Traces of powers of H for the XY model in a field on an open chain of three sites

Each site has a spin ½ with Pauli matrices X, Y, Z, and a string is a product of these. From symmetries and four moments of the spectrum, bound the lowest eigenvalue E₀ of
  (a) H = X₁X₂ + X₂X₃ − Y₁Y₂ − Y₂Y₃ − 4Z₁ − 4Z₂ − 2Z₃
  (b) H = 3X₁X₂ + 3X₂X₃ + 2Y₁Y₂ + 4Y₂Y₃ − 2X₁ − 2X₂ − 3X₃

Bounds are rounded outwards (lower ones down, upper ones up). Percentages come from the rounded numbers as printed.

(a) Let τ be the trace divided by 8, which picks out the constant term. Then τ(H) = 0 and τ(H²) = 1 + 1 + 1 + 1 + 16 + 16 + 4 = 40. The commuting pairs give
  2(X₁X₂)(X₂X₃) = 2X₁X₃
  2(X₁X₂)(−Y₁Y₂) = 2Z₁Z₂
  2(X₁X₂)(−2Z₃) = −4X₁X₂Z₃
  2(X₂X₃)(−Y₂Y₃) = 2Z₂Z₃
  2(X₂X₃)(−4Z₁) = −8Z₁X₂X₃
  2(−Y₁Y₂)(−Y₂Y₃) = 2Y₁Y₃
  2(−Y₁Y₂)(−2Z₃) = 4Y₁Y₂Z₃
  2(−Y₂Y₃)(−4Z₁) = 8Z₁Y₂Y₃
  2(−4Z₁)(−4Z₂) = 32Z₁Z₂
  2(−4Z₁)(−2Z₃) = 16Z₁Z₃
  2(−4Z₂)(−2Z₃) = 16Z₂Z₃
so H² = 40 + 2X₁X₃ + 34Z₁Z₂ − 4X₁X₂Z₃ + 18Z₂Z₃ − 8Z₁X₂X₃ + 2Y₁Y₃ + 4Y₁Y₂Z₃ + 8Z₁Y₂Y₃ + 16Z₁Z₃. Pairing equal strings, τ(H³) = 0 and τ(H⁴) = 40² + 2² + 34² + 4² + 18² + 8² + 2² + 4² + 8² + 16² = 3504.

By Samuelson's inequality, a value taken by a fraction w of a list is within √(variance·(1/w − 1)) of its mean. With w = 1/8, E₀ ≥ −√(40·7) = −2√70 ≥ −16.7333.

The string X₁Y₂X₃ anticommutes with every term, so −E₀ is a level of equal multiplicity, and E₀² fills at least 1/4 of the spectrum of H². For H², the variance is τ(H⁴) − τ(H²)². Here the mean is 40 and the variance is 3504 − 1600 = 1904. So E₀² ≤ 40 + √(1904·3) = 40 + 4√357, and E₀ ≥ −10.7508.

The best mixed state proportional to (H − b)² has as its energy the lower root of τ(H²)x² − τ(H³)x − τ(H²)². From 40x² − 1600 = 0, E₀ ≤ −2√10 ≤ −6.3245. To do better, take the state (unnormalized, with Z = 1 on ↑):
  7|↑↑↑⟩ − |↑↓↓⟩ − |↓↓↑⟩ on sites 1, 2 and 3, with ⟨Z₁⟩ = ⟨Z₃⟩ = 49/51, ⟨Z₂⟩ = 47/51, ⟨X₁X₂⟩ = ⟨X₂X₃⟩ = −14/51, ⟨Y₁Y₂⟩ = ⟨Y₂Y₃⟩ = 14/51
This gives ⟨H⟩ = −14/51 − 14/51 − 14/51 − 14/51 − 4·(49/51) − 4·(47/51) − 2·(49/51) = −538/51 ≤ −10.5490.

Hence −10.7508 ≤ E₀ ≤ −10.5490, a gap of 1.9% of the trial energy's depth below the spectrum's mean (at 0). Numerically (uncertified) E₀ ≈ −10.5600, so the lower bound has 95% of the slack.

(b) Here τ(H²) = 9 + 9 + 4 + 16 + 4 + 4 + 9 = 55. The commuting pairs give
  2(3X₁X₂)(3X₂X₃) = 18X₁X₃
  2(3X₁X₂)(2Y₁Y₂) = −12Z₁Z₂
  2(3X₁X₂)(−2X₁) = −12X₂
  2(3X₁X₂)(−2X₂) = −12X₁
  2(3X₁X₂)(−3X₃) = −18X₁X₂X₃
  2(3X₂X₃)(4Y₂Y₃) = −24Z₂Z₃
  2(3X₂X₃)(−2X₁) = −12X₁X₂X₃
  2(3X₂X₃)(−2X₂) = −12X₃
  2(3X₂X₃)(−3X₃) = −18X₂
  2(2Y₁Y₂)(4Y₂Y₃) = 16Y₁Y₃
  2(2Y₁Y₂)(−3X₃) = −12Y₁Y₂X₃
  2(4Y₂Y₃)(−2X₁) = −16X₁Y₂Y₃
  2(−2X₁)(−2X₂) = 8X₁X₂
  2(−2X₁)(−3X₃) = 12X₁X₃
  2(−2X₂)(−3X₃) = 12X₂X₃
so H² = 55 + 30X₁X₃ − 12Z₁Z₂ − 30X₂ − 12X₁ − 30X₁X₂X₃ − 24Z₂Z₃ − 12X₃ + 16Y₁Y₃ − 12Y₁Y₂X₃ − 16X₁Y₂Y₃ + 8X₁X₂ + 12X₂X₃. Pairing equal strings, τ(H³) = 3·8 + 3·12 − 2·(−12) − 2·(−30) − 3·(−12) = 180 and τ(H⁴) = 55² + 30² + 12² + 30² + 12² + 30² + 24² + 12² + 16² + 12² + 16² + 8² + 12² = 7597.

With w = 1/8, E₀ ≥ −√(55·7) = −√385 ≥ −19.6215.

The same inequality holds for the spectrum of (H − 5)². For (H − a)², the mean is τ(H²) + a² and the variance is τ(H⁴) − τ(H²)² − 4aτ(H³) + 4a²τ(H²). Here the mean is 55 + 25 = 80 and the variance is 7597 − 3025 − 3600 + 5500 = 6472. So (E₀ − 5)² ≤ 80 + √(6472·7) = 80 + 2√11326, and E₀ ≥ −12.1128.

From 55x² − 180x − 3025 = 0, E₀ ≤ −5.9582. To do better, take the state:
  |↑↑↑⟩ + 4|↑↑↓⟩ − 5|↑↓↑⟩ − 3|↑↓↓⟩ + 3|↓↑↑⟩ + 5|↓↑↓⟩ − 4|↓↓↑⟩ − |↓↓↓⟩ on sites 1, 2 and 3, with ⟨X₁⟩ = 46/51, ⟨X₂⟩ = ⟨Y₂Y₃⟩ = −2/3, ⟨X₃⟩ = 38/51, ⟨X₁X₂⟩ = −38/51, ⟨Y₁Y₂⟩ = −22/51, ⟨X₂X₃⟩ = −46/51
This gives ⟨H⟩ = 3·(−38/51) + 3·(−46/51) + 2·(−22/51) + 4·(−2/3) − 2·(46/51) − 2·(−2/3) − 3·(38/51) = −190/17 ≤ −11.1764.

Hence −12.1128 ≤ E₀ ≤ −11.1764, a gap of 8.4% of the trial energy's depth below the spectrum's mean (at 0). Numerically E₀ ≈ −11.1985, so the lower bound has 98% of the slack.